The saturation field of the spin-3/2 XXZ chain with biquadratic exchange

Each site n ∈ ℤ has a spin Sₙ of length 3/2 (ħ = 1), and

H = H₀ − h Sᶻ_total, with H₀ = Σₙ [SˣₙSˣₙ₊₁ + SʸₙSʸₙ₊₁ + 0.25 SᶻₙSᶻₙ₊₁ − 0.1 (Sₙ·Sₙ₊₁)²].

Bracket h_sat, the least h at which the polarized state is a ground state.

Bounds and percentage ranges are rounded outwards (lower ends down, upper ends up). Excesses come from the printed numbers.

The polarized state has ⟨H₀⟩ = 0.25 × 9/4 − 0.1 × 81/16 = 0.05625 per site. A magnon (one spin lowered by a step) of momentum k costs h + T(k), with T(k) = −0.3 + 2.55 cos k.

With u = cos k, h + T = h + 2.55u − 0.3. This is h + 2.25 at k = 0 and h − 2.85 at k = π. Over all k, the largest root in h occurs at k = π. Below it a magnon lowers the energy, so h_sat ≥ h₁ = 2.85, where h + T = 2.55(u + 1).

N magnons that change H₀ by E prove h_sat ≥ −E/N. A site named twice is lowered twice. On Bloch sums of the magnon pairs S₁S₁, S₁S₂, S₁S₃ and S₁S₄ with momentum 0, H₀ changes by [[−1.8, 2.1√3, 0, 0], [2.1√3, −0.9, 2.55, 0], [0, 2.55, −0.6, 2.55], [0, 0, 2.55, −0.6]], with lowest level at most −5.8230, so h_sat ≥ 2.9115, above h₁. Each row below limits the span from the first magnon to the last, in sites, which cramps the larger N.

N | greatest span | states | momentum | mean span | h_sat ≥ | above h₁?
2 | 48 | 49 | 0 | 1.6 | 2.9758 | yes
3 | 24 | 325 | π | 3.7 | 2.9953 | yes
4 | 12 | 454 | 0 | 5.5 | 3.0028 | yes
5 | 8 | 478 | π | 5.3 | 2.9670 | yes
6 | 6 | 392 | 0 | 4.8 | 2.8117 | no

The four magnons favour S₁S₂S₃S₄ (2.6%), S₁S₂S₄S₅ (2.4%) and S₁S₂S₃S₅ (2.0%), with the rest spread over other configurations. A matrix-product state of bond dimension 16 has ⟨H₀⟩ ≤ −1.44412 and ⟨Sᶻ⟩ ≥ 1.00751 per site, which gives h_sat ≥ (0.05625 + 1.44412)/(1.5 − 1.00751) ≥ 3.0464.

From above, H is the sum of the translates of

K = Sˣ₁Sˣ₂ + Sʸ₁Sʸ₂ + (1/4) Sᶻ₁Sᶻ₂ − (1/10) (S₁·S₂)² − h[(1/2) (Sᶻ₁ + Sᶻ₂)],

whose polarized state lies below all its states with 1, 2, 3 and 4 magnons beyond h ≈ 2.850, 3.3263, 2.934 and 1.663 respectively (no larger number needs more than the highest of these), so h_sat ≤ 3.327. Longer runs of sites, and added terms that cancel between translates, give these upper bounds:

cluster | equal shares | best terms added | excess over 3.0464 | time
S₁S₂ | 3.327 | 3.327 | 9.2% | 0.05 s
S₁S₂S₃ | 3.455 | 3.178 | 4.3% | 0.08 s
S₁…S₄ | 3.446 | 3.107 | 2.0% | 0.2 s

So 3.0464 ≤ h_sat ≤ 3.107, which exceeds h₁ by 6.8 to 9.1%. The lower bound comes from the matrix-product state, and the upper from the row S₁…S₄, by separate certificates that are not printed.

With coupling g on (Sₙ·Sₙ₊₁)², and 2, 3 and 4 magnons kept within spans of only 32, 16 and 10 sites, which can understate or hide their binding:

g | h₁ | reached at | from 2 to 4 magnons | best upper bound on S₁…S₄
−0.05 | 3.3 | k = π | not needed | 3.3001
−0.15 | 2.4 | k = π | 2.9244 (N = 4) | 3.1374
−0.2 | 1.95 | k = π | 2.9573 (N = 3) | 3.1935
−0.3 | 1.05 | k = π | 3.1736 (N = 3) | 3.3930
−0.4 | 0.15 | k = π | 3.4722 (N = 3) | 3.6686